Bazley's projection for a perturbed oscillator in three dimensions

(a) A particle in three dimensions has H = −∇² + V with V = V₀ + P, V₀ = r² and P = 2/(r² + 2) (ħ²/2m = 1). E₀ is its lowest energy with angular momentum ℓ = 2. Bound E₀ from below using only matrix elements of 1/P.
(b) As in (a), with P = 6/(r² + 2).

Bounds are rounded outwards (lower ones down, upper ones up). Gaps and percentages come from the rounded numbers as printed.

(a) Writing ψ = r²Yf(r), with Y a spherical harmonic, makes f a radial function in 7 dimensions, with ∇²f = f″ + 6f′/r and weight r⁶.

With V₀ alone the levels are eₙ = 4n + 7, so E₀ ≥ 7. As P > 0, Cauchy–Schwarz gives P ≥ Σ|φᵢ⟩(M⁻¹)ᵢⱼ⟨φⱼ| over the first few eigenfunctions, with Mᵢⱼ = (φᵢ, φⱼ/P). This leaves all other levels unmoved. Here 1/P = r²/2 + 1. In units of ‖φ₀‖², integrals are averages over e^(−r²), with ⟨rⁿ⁺²⟩/⟨rⁿ⟩ = (n + 7)/2.

Start with φ₀ = e^(−r²/2):
  M₀₀ = ⟨1 + r²/2⟩ = 1 + 7/4 = 11/4
The lowest level moves to 7 + 4/11 = 81/11, which is under e₁ = 11 and so bounds E₀.

Add φ₁ = (1 − 2r²/7)e^(−r²/2), of energy 11 and squared norm 2/7:
  M₀₁ = ⟨1 + 3r²/14 − r⁴/7⟩ = 1 + 3/4 − 9/4 = −1/2
  M₁₁ = ⟨1 − r²/14 − 10r⁴/49 + 2r⁶/49⟩ = 1 − 1/4 − 45/14 + 99/28 = 15/14
On this span the operator is diag(e) + M⁻¹diag(‖φ‖²) = [[1117/151, 8/151], [28/151, 1705/151]]. Its characteristic equation 151E² − 2822E + 12611 = 0 has no root below 7.3948, which is under e₂ = 15 and so bounds E₀.

Add φ₂ = (1 − 4r²/7 + 4r⁴/63)e^(−r²/2), of energy 15 and squared norm 8/63:
  M₀₂ = ⟨1 − r²/14 − 2r⁴/9 + 2r⁶/63⟩ = 1 − 1/4 − 7/2 + 11/4 = 0
  M₁₂ = ⟨1 − 5r²/14 − 89r⁴/441 + 2r⁶/21 − 4r⁸/441⟩ = 1 − 5/4 − 89/28 + 33/4 − 143/28 = −2/7
  M₂₂ = ⟨1 − 9r²/14 − 52r⁴/441 + 68r⁶/441 − 128r⁸/3969 + 8r¹⁰/3969⟩ = 1 − 9/4 − 13/7 + 187/14 − 1144/63 + 715/84 = 38/63
On this span the operator is diag(e) + M⁻¹diag(‖φ‖²) = [[18307/2473, 152/2473, 32/2473], [532/2473, 28039/2473, 176/2473], [252/2473, 396/2473, 37699/2473]]. Its characteristic equation 2473E³ − 84045E² + 914011E − 3163439 = 0 has no root below 7.3992, which is under e₃ = 19 and so bounds E₀.

Upper bound. Take f = (2 + r²)φ with φ = e^(−2r²/3), where the prefactor cancels the denominator of P. Averaging over the normalized φ², ⟨rⁿ⁺²⟩/⟨rⁿ⟩ = 3(n + 7)/8, so ⟨r²⟩ = 21/8, ⟨r⁴⟩ = 567/64 and ⟨r⁶⟩ = 18711/512. Then
  norm = ⟨r⁴ + 4r² + 4⟩ = 567/64 + 21/2 + 4 = 1495/64
  kinetic = ⟨16r⁶/9 + 16r⁴/9 + 4r²/9⟩ = 2079/32 + 63/4 + 7/6 = 7861/96
  potential = ⟨r⁶ + 4r⁴ + 6r² + 4⟩ = 18711/512 + 567/16 + 63/4 + 4 = 46967/512
and E₀ ≤ (7861/96 + 46967/512)/(1495/64) < 7.4325.

So 7.3992 ≤ E₀ ≤ 7.4325, a gap of 8.3% of the shift that P causes (0.400). Numerically (uncertified) E₀ ≈ 7.40043. On the same scale the lower bounds 7.0000, 7.3636, 7.3948 and 7.3992 miss it by 100%, 9.2%, 1.4% and 0.31%, and the upper by 8.0%.

(b) With V₀ alone the levels are eₙ = 4n + 7, so E₀ ≥ 7. Here 1/P = r²/6 + 1/3.

Start with φ₀ = e^(−r²/2):
  M₀₀ = ⟨1/3 + r²/6⟩ = 1/3 + 7/12 = 11/12
The lowest level moves to 7 + 12/11 = 89/11, which is under e₁ = 11 and so bounds E₀.

Add φ₁ = (1 − 2r²/7)e^(−r²/2), of energy 11 and squared norm 2/7:
  M₀₁ = ⟨1/3 + r²/14 − r⁴/21⟩ = 1/3 + 1/4 − 3/4 = −1/6
  M₁₁ = ⟨1/3 − r²/42 − 10r⁴/147 + 2r⁶/147⟩ = 1/3 − 1/12 − 15/14 + 33/28 = 5/14
On this span the operator is diag(e) + M⁻¹diag(‖φ‖²) = [[1237/151, 24/151], [84/151, 1793/151]]. Its characteristic equation 151E² − 3030E + 14675 = 0 has no root below 8.168, which is under e₂ = 15 and so bounds E₀.

Add φ₂ = (1 − 4r²/7 + 4r⁴/63)e^(−r²/2), of energy 15 and squared norm 8/63:
  M₀₂ = ⟨1/3 − r²/42 − 2r⁴/27 + 2r⁶/189⟩ = 1/3 − 1/12 − 7/6 + 11/12 = 0
  M₁₂ = ⟨1/3 − 5r²/42 − 89r⁴/1323 + 2r⁶/63 − 4r⁸/1323⟩ = 1/3 − 5/12 − 89/84 + 11/4 − 143/84 = −2/21
  M₂₂ = ⟨1/3 − 3r²/14 − 52r⁴/1323 + 68r⁶/1323 − 128r⁸/11907 + 8r¹⁰/11907⟩ = 1/3 − 3/4 − 13/21 + 187/42 − 1144/189 + 715/252 = 38/189
On this span the operator is diag(e) + M⁻¹diag(‖φ‖²) = [[20299/2473, 456/2473, 96/2473], [1596/2473, 29711/2473, 528/2473], [756/2473, 1188/2473, 38907/2473]]. Its characteristic equation 2473E³ − 88917E² + 1030091E − 3829815 = 0 has no root below 8.1763, which is under e₃ = 19 and so bounds E₀.

Upper bound. Take f = (2 + r²)φ with φ = e^(−5r²/8), where the prefactor cancels the denominator of P. Averaging over the normalized φ², ⟨rⁿ⁺²⟩/⟨rⁿ⟩ = 2(n + 7)/5, so ⟨r²⟩ = 14/5, ⟨r⁴⟩ = 252/25 and ⟨r⁶⟩ = 5544/125. Then
  norm = ⟨r⁴ + 4r² + 4⟩ = 252/25 + 56/5 + 4 = 632/25
  kinetic = ⟨25r⁶/16 + 5r⁴/4 + r²/4⟩ = 693/10 + 63/5 + 7/10 = 413/5
  potential = ⟨r⁶ + 4r⁴ + 10r² + 12⟩ = 5544/125 + 1008/25 + 28 + 12 = 15584/125
and E₀ ≤ (413/5 + 15584/125)/(632/25) = 25909/3160 < 8.1991.

So 8.1763 ≤ E₀ ≤ 8.1991, a gap of 1.9% of the shift that P causes (1.18). Numerically (uncertified) E₀ ≈ 8.17821. On the same scale the lower bounds 7.0000, 8.0909, 8.1680 and 8.1763 miss it by 100%, 7.4%, 0.87% and 0.16%, and the upper by 1.8%.